Casimir inequalities for a spin-½ Heisenberg strip with five sites, two triangles, one square and one pendant spin per cell

Each cell n ∈ ℤ has spins aₙ, bₙ, cₙ, dₙ and fₙ of length ½ (ħ = 1), and

H = Σₙ [aₙ·bₙ + aₙ·cₙ + cₙ·aₙ₊₁ + aₙ·dₙ + dₙ·aₙ₊₁ + bₙ·dₙ + dₙ·bₙ₊₁ + cₙ·fₙ].

Bound the ground-state energy per cell, e, in exact rationals by adding angular momenta.

Bounds and percentage ranges are rounded outwards (lower ends down, upper ends up), but a fraction's decimal after ≈ is rounded to the nearest. The gap and percentages come from the printed bounds.

Averaged over n, let x = ⟨aₙ·bₙ⟩, y = ⟨aₙ·cₙ + cₙ·aₙ₊₁⟩/2, z = ⟨aₙ·dₙ + dₙ·aₙ₊₁⟩/2, u = ⟨bₙ·dₙ + dₙ·bₙ₊₁⟩/2 and v = ⟨cₙ·fₙ⟩, so that e = x + 2y + 2z + 2u + v. A block here is two groups of spins, with one coupling inside each and one between them. The pairs in a group of total length A add up to [A(A + 1) − Σs(s + 1)]/2, and groups of lengths A ≥ B have a scalar product in [−B(A + 1), AB]. A block's lowest level, averaged over its images under the lattice's symmetries, is a linear inequality on the means, and a linear program combines these.

Single bonds give x ≥ −3/4, y ≥ −3/4, z ≥ −3/4, u ≥ −3/4 and v ≥ −3/4, so e ≥ −3/4 − 3/2 − 3/2 − 3/2 − 3/4 = −6.

Blocks of three spins:
- (a₁ + b₁ + d₁)² ≥ 3/4 (spin ½ or more) puts its three pairs' sum at or above (3/4 − 3×3/4)/2, so x + z + u ≥ −3/4 (the last optimum had −9/4).
- c₁·(a₁ + a₂) ≥ −½×(1 + 1), so y ≥ −1/2 (was −3/4).
- c₁·(f₁ + a₂) ≥ −½×(1 + 1), so y + v ≥ −1 (was −3/2).
- d₁·(a₁ + a₂) ≥ −½×(1 + 1), so z ≥ −1/2 (was −3/4).
- d₁·(b₁ + b₂) ≥ −½×(1 + 1), so u ≥ −1/2 (was −3/4).
Then e = (x + z + u) + y + (y + v) + z + u ≥ −3/4 − 1/2 − 1 − 1/2 − 1/2 = −13/4 = −3.25. An optimal point is x = 1/4, y = −1/2, z = −1/2, u = −1/2, v = −1/2.

Blocks of four spins:
- c₁·(a₁ + f₁ + a₂) ≥ −½×(3/2 + 1), so 2y + v ≥ −5/4 (was −3/2).
- d₁·(a₁ + b₁ + a₂) ≥ −½×(3/2 + 1), so 2z + u ≥ −5/4 (was −3/2).
- d₁·(b₁ + a₂ + b₂) ≥ −½×(3/2 + 1), so z + 2u ≥ −5/4 (was −3/2).
Then e = (x + z + u) + (2y + v) + (1/3)(2z + u) + (1/3)(z + 2u) ≥ −3/4 − 5/4 − 5/12 − 5/12 = −17/6 ≈ −2.8333. An optimal point is x = 1/12, y = −1/4, z = −5/12, u = −5/12, v = −3/4.

Blocks of five spins:
- d₁·(a₁ + b₁ + a₂ + b₂) ≥ −½×(2 + 1), so z + u ≥ −3/4 (was −5/6).
Then e = (x + z + u) + (2y + v) + (z + u) ≥ −3/4 − 5/4 − 3/4 = −11/4 = −2.75. An optimal point is x = 0, y = −1/4, z = −1/2, u = −1/4, v = −3/4. Such blocks of six gain nothing in x, y, z, u and v alone.

Bring in the uncoupled p = ⟨aₙ·bₙ₊₁ + bₙ·aₙ₊₁⟩/2, q = ⟨aₙ·aₙ₊₁⟩ and r = ⟨bₙ·bₙ₊₁⟩, which must cancel in the end:
- With a₁ + b₁ + a₂ + b₂ of length 0, 1 or 2, 4 d₁·(a₁ + b₁ + a₂ + b₂) + a₁·b₁ + a₁·a₂ + a₁·b₂ + b₁·a₂ + b₁·b₂ + a₂·b₂ is at least 0 − 3/2 = −3/2, −4 − 1/2 = −9/2 or −6 + 3/2 = −9/2, so 2x + 8z + 8u + 2p + q + r ≥ −9/2.
- With a₁ + b₁ of length 0 or 1, −2 a₂·(a₁ + b₁) + a₁·b₁ is at least 0 − 3/4 = −3/4 or −1 + 1/4 = −3/4, so x − 2p − 2q ≥ −3/4.
- With a₂ + b₂ of length 0 or 1, −2 b₁·(a₂ + b₂) + a₂·b₂ is at least 0 − 3/4 = −3/4 or −1 + 1/4 = −3/4, so x − 2p − 2r ≥ −3/4.
Then e = (2/5)(x + z + u) + (1/5)(2x + 8z + 8u + 2p + q + r) + (1/10)(x − 2p − 2q) + (1/10)(x − 2p − 2r) + (2y + v) ≥ −3/10 − 9/10 − 3/40 − 3/40 − 5/4 = −13/5 = −2.6. An optimal point is x = −3/20, y = −9/20, z = −3/20, u = −9/20, v = −7/20, p = 3/20, q = 3/20, r = 3/20.

All two-group blocks of up to six among seven consecutive spins (ordered a₁, b₁, c₁, d₁, f₁, a₂, …), with 21 unknowns, stay at −13/5. The uncoupled p, q and r were picked with hindsight, by trying subsets of the means in this program's certificate.

From above, take products of blocks in which two groups at full length are coupled to their least total spin. The projection theorem gives the moments, and a bond between blocks has their product. Periods of 1 and 2 cells were searched.
- Single spins, repeated every cell: point a₁, b₁, f₁ up and c₁, d₁ down. Then x = 1/4, y = −1/4, z = −1/4, u = −1/4 and v = −1/4, so e ≤ −3/2 = −1.5.
- Pairs, repeated every two cells: couple a₁ with b₁ to a singlet, so that ⟨a₁·b₁⟩ = −3/4; likewise c₁ with f₁; likewise d₁ with a₂; likewise b₂ with d₂; likewise c₂ with f₂. Then x = (−3/4 + 0)/2 = −3/8, y = 0, z = (−3/4 + 3×0)/4 = −3/16, u = (3×0 − 3/4)/4 = −3/16 and v = −3/4, so e ≤ −15/8 = −1.875.
- Up to five spins, repeated every two cells: couple a₁ with b₁ to a singlet, so that ⟨a₁·b₁⟩ = −3/4; likewise c₁ with f₁; likewise c₂ with f₂; couple d₁ + d₂ (spin 1) with a₂ + b₂ (spin 1) to a singlet, so that, for example, ⟨d₁·a₂⟩ = −1/2. Then x = (−3/4 + 1/4)/2 = −1/4, y = 0, z = (−2×1/2 + 2×0)/4 = −1/4, u = (2×0 − 2×1/2)/4 = −1/4 and v = −3/4, so e ≤ −2.

Numerically, weighted clusters of 13 spins certify e ≥ −2.387 (0.6 s for the best cluster tried), and a matrix-product state of bond dimension 32 certifies e ≤ −2.334 (0.9 s). The gap between the rational bounds −13/5 and −2 is 0.600, about 26% of |e| ≈ 2.334. By the numerical bounds, the rational lower bound's own error is 35 to 45% of that gap.

The matrix-product state has x = 0.1977, y = −0.3225, z = −0.2984, u = −0.3856, v = −0.5195, p = 0.1742, q = 0.1910 and r = 0.2058 (uncertified). Its excess over −13/5 is the sum of each inequality's slack times its multiplier:

inequality | slack | multiplier | product
x + z + u ≥ −3/4 | 0.2637 | 2/5 | 0.1055
2x + 8z + 8u + 2p + q + r ≥ −9/2 | 0.1686 | 1/5 | 0.0337
x − 2p − 2q ≥ −3/4 | 0.2173 | 1/10 | 0.0217
x − 2p − 2r ≥ −3/4 | 0.1877 | 1/10 | 0.0188
2y + v ≥ −5/4 | 0.0855 | 1 | 0.0855

These products, from the rounded means, add up to 0.2652.

With coupling J on the v bonds, e = x + 2y + 2z + 2u + Jv. Leaving out the uncoupled pairs, the inequalities above give:

J | optimal x, y, z, u, v | e ≥
0 to 1 | 0, −1/2, −1/4, −1/2, −1/4 | −5/2 − (1/4)J
1 to 4 | 0, −1/4, −1/4, −1/2, −3/4 | −2 − (3/4)J